Order of two Bloch levels at k = (1/2, 1/2, 0) in a body-centred tetragonal lattice with space group I4̄2m

A particle in the infinite continuum has H = −∇² + V, with

V = 1.5 C₁ − 1.5 C₂
C₁ = sin x sin y sin 2z
C₂ = cos 2x cos y cos z + cos x cos 2y cos z

The coordinates are the phases bᵢ·r of the conventional cell's reciprocal basis, so ∇² = ∂x² + ∂y² + 0.75∂z², with energies in units of ħ²b₁²/2m. Reciprocal vectors G = (h, j, l) have integer entries with h + j + l even, and |G|² = h² + j² + 0.75l².

At Bloch vector k = (1/2, 1/2, 0), sector A is even under (x, y, z) → (−x, −y, z) and (y, x, z). Sector B is even under (y, x, z), and odd under (−y, −x, z). Bound their lowest levels, E_A and E_B, and Δ = E_B − E_A.

Bounds are rounded outwards (lower ones down, upper ones up), and each term in a sum's upper bound is rounded up. Percentages, and bounds on Δ for this V, come from the printed numbers.

Term by term V ≥ −(1.5×1 + 1.5×2) = −4.5, and subdividing the cell proves V ≥ v = −3.01.

Sector A has symmetrized waves of kinetic energy 0.5, 1.25, 1.25, …, of which eight are needed.

function | kinetic energy t | mean square
f₁ = cos(x/2 + y/2) | 0.5 | 1/2
f₂ = cos(3x/2 + y/2) cos z + cos(x/2 + 3y/2) cos z | 3.25 | 1/2
f₃ = cos(x/2 + y/2) sin 2z | 3.5 | 1/4
f₄ = cos(3x/2 − 3y/2) cos z | 5.25 | 1/4
f₅ = cos(3x/2 − y/2) sin 2z + cos(x/2 − 3y/2) sin 2z | 5.5 | 1/2
f₆ = cos(5x/2 − y/2) cos z + cos(x/2 − 5y/2) cos z | 7.25 | 1/2
f₇ = cos(3x/2 + 3y/2) sin 2z | 7.5 | 1/4
f₈ = cos(5x/2 + 3y/2) cos z + cos(3x/2 + 5y/2) cos z | 9.25 | 1/2

C₁f₁ = −(1/4) f₃ + (1/4) f₅ − (1/4) f₇
C₂f₁ = (1/4) f₂ + (1/2) f₄ + (1/4) f₆ + (1/4) f₈
Vf₁ = −0.375 f₂ − 0.375 f₃ − 0.75 f₄ + 0.375 f₅ − 0.375 f₆ − 0.375 f₇ − 0.375 f₈

So f₁ has energy θ = 0.5, and squared couplings (after normalization) w₂ = 0.375² = 0.140625, w₃ = 0.375²/2 = 0.0703125, w₄ = 0.75²/2 = 0.28125, w₅ = 0.375² = 0.140625, w₆ = 0.375² = 0.140625, w₇ = 0.375²/2 = 0.0703125 and w₈ = 0.375² = 0.140625. W = V − v is nonnegative with mean 3.01 in f₁, so Cauchy–Schwarz gives W ≥ |Wf₁⟩⟨Wf₁|/⟨f₁, Wf₁⟩ (Aronszajn). This rank-one term lifts the lowest level of −∇² + v from −2.51 to at least E, for any E between that and the next level, −1.76, at which Σ w/(t + v − E) ≤ 3.01²/(E + 2.51) − 3.01. At E = −1.77 the left side is 0.140625/2.01 + 0.0703125/2.26 + 0.28125/4.01 + 0.140625/4.26 + 0.140625/6.01 + 0.0703125/6.26 + 0.140625/8.01 ≤ 0.070 + 0.032 + 0.071 + 0.034 + 0.024 + 0.012 + 0.018 = 0.261 and the right is at least 9.233, so E_A ≥ −1.77. V averages 0 in f₄, so f₁ + u f₄ has energy (0.5 − 0.75 u + 2.625 u²)/(1 + 0.5 u²), and u = 0.16 gives E_A ≤ 0.45.

Sector B starts at t = 0.5, 2.5, 3.25, …, of which seven are needed.

function | t | mean square
g₁ = sin(x/2 + y/2) | 0.5 | 1/2
g₂ = sin(3x/2 + y/2) cos z + sin(x/2 + 3y/2) cos z | 3.25 | 1/2
g₃ = sin(x/2 + y/2) sin 2z | 3.5 | 1/4
g₄ = sin(3x/2 − y/2) sin 2z − sin(x/2 − 3y/2) sin 2z | 5.5 | 1/2
g₅ = sin(5x/2 − y/2) cos z − sin(x/2 − 5y/2) cos z | 7.25 | 1/2
g₆ = sin(3x/2 + 3y/2) sin 2z | 7.5 | 1/4
g₇ = sin(5x/2 + 3y/2) cos z + sin(3x/2 + 5y/2) cos z | 9.25 | 1/2

C₁g₁ = (1/4) g₃ + (1/4) g₄ − (1/4) g₆
C₂g₁ = −(1/4) g₂ + (1/4) g₅ + (1/4) g₇
Vg₁ = 0.375 g₂ + 0.375 g₃ + 0.375 g₄ − 0.375 g₅ − 0.375 g₆ − 0.375 g₇

Here θ = 0.5, and w₂ = 0.375² = 0.140625, w₃ = 0.375²/2 = 0.0703125, w₄ = 0.375² = 0.140625, w₅ = 0.375² = 0.140625, w₆ = 0.375²/2 = 0.0703125 and w₇ = 0.375² = 0.140625. Now W has mean 3.01, and E = −0.52 lies between −2.51 and −0.51. The sum is 0.140625/0.76 + 0.0703125/1.01 + 0.140625/3.01 + 0.140625/4.76 + 0.0703125/5.01 + 0.140625/6.76 ≤ 0.186 + 0.070 + 0.047 + 0.030 + 0.015 + 0.021 = 0.369, against 3.01²/1.99 − 3.01 ≥ 1.542, so E_B ≥ −0.52. V averages 0 in g₂, so g₁ + u g₂ has energy (0.5 + 0.75 u + 3.25 u²)/(1 + u²), and u = −0.13 gives E_B ≤ 0.45.

So far −0.97 ≤ Δ ≤ 2.22, which leaves the order open. Now let P project on a sector's n functions of least kinetic energy, listed above or not. Ritz's upper bound ignores the rest. Schur's lower bound keeps the couplings to them, but lowers V to −3.01 among them. Aronszajn's lowers W = V + 3.01 ≥ 0 to WP(PWP)⁻¹PW, and also bounds the second level, which Temple's inequality needs.

sector | n | Ritz (upper) | Schur | Aronszajn | Temple | (upper − best lower)/splitting | time
A | 1 | 0.50 | −1.77 | −1.77 | no bound | 3734% | 4 ms
A | 3 | 0.50 | −0.61 | −0.55 | no bound | 1727% | 5 ms
A | 8 | 0.43 | 0.14 | 0.17 | −3.51 | 428% | 6 ms
A | 18 | 0.320 | 0.273 | 0.275 | −0.219 | 74% | 7 ms
A | 41 | 0.2907 | 0.2887 | 0.2888 | 0.2432 | 3.1% | 12 ms
A | 96 | 0.289150 | 0.289119 | 0.289119 | 0.287787 | 0.051% | 29 ms
A | 217 | 0.28912225 | 0.28912220 | 0.28912220 | 0.28911848 | 8.2×10⁻⁵% | 0.1 s
B | 1 | 0.50 | −0.52 | −0.52 | no bound | 1678% | 4 ms
B | 4 | 0.45 | 0.08 | 0.14 | −14.56 | 510% | 5 ms
B | 9 | 0.398 | 0.319 | 0.322 | 0.197 | 125% | 5 ms
B | 21 | 0.3513 | 0.3495 | 0.3495 | 0.3413 | 3.0% | 7 ms
B | 49 | 0.35009 | 0.34989 | 0.34989 | 0.34821 | 0.33% | 13 ms
B | 108 | 0.34991965 | 0.34991905 | 0.34991906 | 0.34990950 | 0.00097% | 35 ms

Hence 0.06079681 ≤ Δ ≤ 0.06079745, and A is lower. Among all the levels at this k (uncertified), E_A is band 1 and E_B is band 2.

First-order perturbation theory gives Δ = 0, missing the splitting. Second order gives 0.5 − 0.140625/2.75 − 0.0703125/3 − 0.28125/4.75 − 0.140625/5 − 0.140625/6.75 − 0.0703125/7 − 0.140625/8.75 ≈ 0.29114 for A, which is provably too high, by about 3.3% of |Δ|. For B it gives 0.5 − 0.140625/2.75 − 0.0703125/3 − 0.140625/5 − 0.140625/6.75 − 0.0703125/7 − 0.140625/8.75 ≈ 0.35035, which is provably too high, by about 0.71% of |Δ|.

By Hellmann–Feynman, ⟨C⟩ is a level's slope in that term's amplitude. Every term has mean 0 in f₁ and g₁. The means in the converged states are uncertified, and the last column is proved.

term | mean in state A | in state B | Δ without the term
C₁ | −0.07 | −0.08 | [0.0692, 0.0693]
C₂ | 0.21 | 0.12 | [−0.000001, 0.000001]